Moment hierarchy for the spin-1/2 Heisenberg model on the rhombohedral lattice, J = (0.4, 1)

Spins 1/2 sit on the infinite rhombohedral lattice (triangular layers in ABC stacking). Its 3D cell has one site (A), and A(1,−1,0) is A shifted by (1,−1,0) cells. Each cell's six bonds form two symmetry classes:
class 1, J₁ = 0.4: A–A(1,−1,0), A–A(1,0,1), A–A(0,1,1) (in a layer, making sheets)
class 2, J₂ = 1: A–A(1,0,0), A–A(0,1,0), A–A(0,0,1) (between layers, making a connected net)
H = Σ J Sᵢ·Sⱼ counts each bond once, with ħ = 1. Bound the ground-state energy per site, e.

Bounds and proved ranges are rounded outwards (lower ends down, upper ends up), and a tiny safety margin can shift even round values. Gaps and percentages come from the printed numbers.

Let c₁, c₂ be the means of ⟨S·S⟩ over each class. Then e = 1.2 c₁ + 3c₂. Squares give a first bound. Their four-spin terms cancel by S×S = iS, and an unbonded pair is given its extreme S·S.
Let S be A's spin, and L₁ the sum over A(1,−1,0), A(−1,1,0), A(1,0,1), A(−1,0,−1), A(0,1,1), A(0,−1,−1) and L₂ the sum over A(1,0,0), A(−1,0,0), A(0,1,0), A(0,−1,0), A(0,0,1), A(0,0,−1). For U = −3.55 S − 0.11 L₁ − 0.5 L₂ + iS×(0.23 L₁ + L₂) and V = 1.78 + S·(0.23 L₁ + L₂),
  0 ≤ U†·U + V² = 12.620275 + 3.1293 S·L₁ + 12.21 S·L₂ + 0.051775 L₁² + 0.455 L₁·L₂ + L₂².
On average S·L₁ = 6c₁, S·L₂ = 6c₂, L₁² ≤ 9 + 12c₁, L₁·L₂ ≤ 6 + 12c₂ and L₂² ≤ 9 + 12c₁, so 31.3971 c₁ + 78.72 c₂ ≥ −24.81625.
Multiplying by 0.03811 gives e ≥ −0.94575 + R, with the remainder R = 0.00346 c₁ − 0.00002 c₂ (rounded away from zero). Since c₁ ≥ −3/4 and c₂ ≤ 1/4, R ≥ −0.0026. So e ≥ −0.9484.

Any state bounds e from above. These repeat a unit along the given cell vectors, perhaps with commuting or disjoint gates on top, so that interval arithmetic can evaluate them on the infinite lattice.
optimized unit | repeated by | e ≤
15 unentangled spins | (2,1,1) (2,−2,1) (1,−2,−2) | −0.4599
15 spins with 90 commuting gates exp(−iθSᶻSᶻ), one a bond, in local axes | (2,1,1) (2,−2,1) (1,−2,−2) | −0.6091
one 16-site cluster | (3,−1,0) (1,−2,1) (0,2,2) | −0.5873
one 16-site cluster joined by four 4-site gates | (3,−1,0) (1,−2,1) (0,2,2) | −0.6306

The matrix ⟨P†Q⟩ over any list of operators is positive semidefinite in every state. A ground state averaged over symmetries keeps its energy, so entries can be equated under translations and 12 point operations, and many vanish or coincide by spin symmetries and time reversal. Optimizing over the remaining entries, or moments, is a semidefinite program, whose dual certificate is verified in interval arithmetic. The list is centred on A, with 1 included, and reach is the sum of an operator's sites' distances from the centre, in bonds. For example, with A, A(1,−1,0), A(1,0,0) as sites 0 to 2, the matrix's real part, summed over components, includes
P \ Q | S₀ | S₁ | S₂ | iS₀×S₁ | iS₀×S₂
S₀ | 3/4 | c₁ | c₂ | −c₁ | −c₂
S₁ | c₁ | 3/4 | c₂ | c₁ | 0
S₂ | c₂ | c₂ | 3/4 | 0 | c₂
iS₀×S₁ | −c₁ | c₁ | 0 | 3/8 − (1/2)c₁ | (1/2)c₂
iS₀×S₂ | −c₂ | 0 | c₂ | (1/2)c₂ | 3/8 − (1/2)c₂

rung | operators added (how many) | moments | e ≥ | relative gap to −0.6306 | uncertified c₁, c₂ | seconds
1 | Sᵢ to reach 1 (13) | 8 | −1.3876 | 120% | 0.41, −0.63 | <0.1
2 | Sᵢ to reach 2 (55) | 36 | −1.3876 | 120% | 0.41, −0.62 | <0.1
3 | Sᵢ·Sⱼ on bonds to reach 2 (36) | 74 | −0.8999 | 43% | −0.11, −0.25 | <0.1
4 | Sᵢ×Sⱼ on bonds to reach 3 (120) | 420 | −0.7434 | 18% | 0.07, −0.27 | 0.5
5 | rank-2 SᵢSⱼ on bonds to reach 2 (36) | 420 | −0.7434 | 18% | 0.07, −0.27 | 0.5
6 | products of spins two steps apart to reach 2 (252) | 1323 | −0.7316 | 16% | 0.07, −0.27 | 4
7 | Sᵢ to reach 3 (147) | 1384 | −0.7226 | 15% | 0.08, −0.27 | 5
Rank 2 is the symmetric traceless part of the tensor product, and pairs two steps apart get all three products. Three-spin products live on connected triples, as Sᵢ(Sⱼ·Sₖ) and Sᵢ·(Sⱼ×Sₖ). The levels of a bond require −c₁ ≥ −0.25, but rungs 1 and 2 have −0.41 and −0.41. Rung 3 has 0.11.

Starting from rung 6's −0.7316, each group of operators is either dropped or extended by one shell, and the extensions' gains were used to choose rung 7:
operators | e ≥ if dropped | next reach (how many) | moments | e ≥ if extended
Sᵢ | −0.7483 | 3 (147) | 1384 | −0.7226
Sᵢ·Sⱼ on bonds | −0.7316 | 3 (120) | 1642 | −0.7316
Sᵢ×Sⱼ on bonds | −0.7483 | 4 (216) | 2276 | −0.7308
rank-2 SᵢSⱼ on bonds | −0.7316 | 3 (120) | 1642 | −0.7316
products of spins two steps apart | −0.7434 | not run | – | –
three-spin products | absent | 2 (264) | 1323 | −0.7242
Of the extensions that were run, that of Sᵢ gains most, 0.009 or 8.9% of that rung's gap. Adding Sᵢ·Sⱼ on bonds gained 0.4877 at first, but none of that is lost by dropping them now.

Rung 7 raises the −0.9484 worked out above to −0.7226, with a separate certificate that isn't printed. So −0.7226 ≤ e ≤ −0.6306, which is 0.1707 to 0.2627 below the unentangled state's −0.4599. Diagonalizing 15 sites with periods (2,1,1) (2,−2,1) (1,−2,−2) gives an uncertified −0.6818. Minimizing and maximizing a mean under rung 6 and e ≤ −0.6306 bounds it too.
symmetry-averaged mean | rung 7, uncertified | best trial state | proved range
c₁ | 0.083 | 0.177 | −0.104 to 0.237
c₂ | −0.274 | −0.281 | −0.311 to −0.168
S·S on A–A(1,1,1) (2 steps) | −0.036 | not run | −0.258 to 0.187
S·S on A–A(1,1,0) (2 steps) | 0.154 | not run | −0.032 to 0.243
S·S on A–A(2,1,1) (3 steps) | −0.003 | not run | ≥ −0.249
S·S on A–A(2,−2,1) (3 steps) | 0.038 | not run | ≥ −0.294

At other values of J₁, rung 6 and a state with commuting gates, its repeating unit and angles chosen afresh for each row, give these bounds, beside the rung's uncertified means:
J₁ | e ≥ | e ≤ | relative gap | c₁ | c₂ | S·S on A–A(1,1,1)
−0.2 | −1.0631 | −1.0190 | 4.3% | 0.22 | −0.31 | −0.22
0 | −0.9320 | −0.8848 | 5.3% | 0.21 | −0.31 | −0.21
0.2 | −0.8116 | −0.7550 | 7.5% | 0.18 | −0.31 | −0.17
0.6 | −0.7180 | −0.5735 | 25% | −0.02 | −0.23 | 0.08
0.8 | −0.7551 | −0.6132 | 23% | −0.10 | −0.18 | 0.12
1.2 | −0.9165 | −0.7474 | 23% | −0.16 | −0.11 | 0.13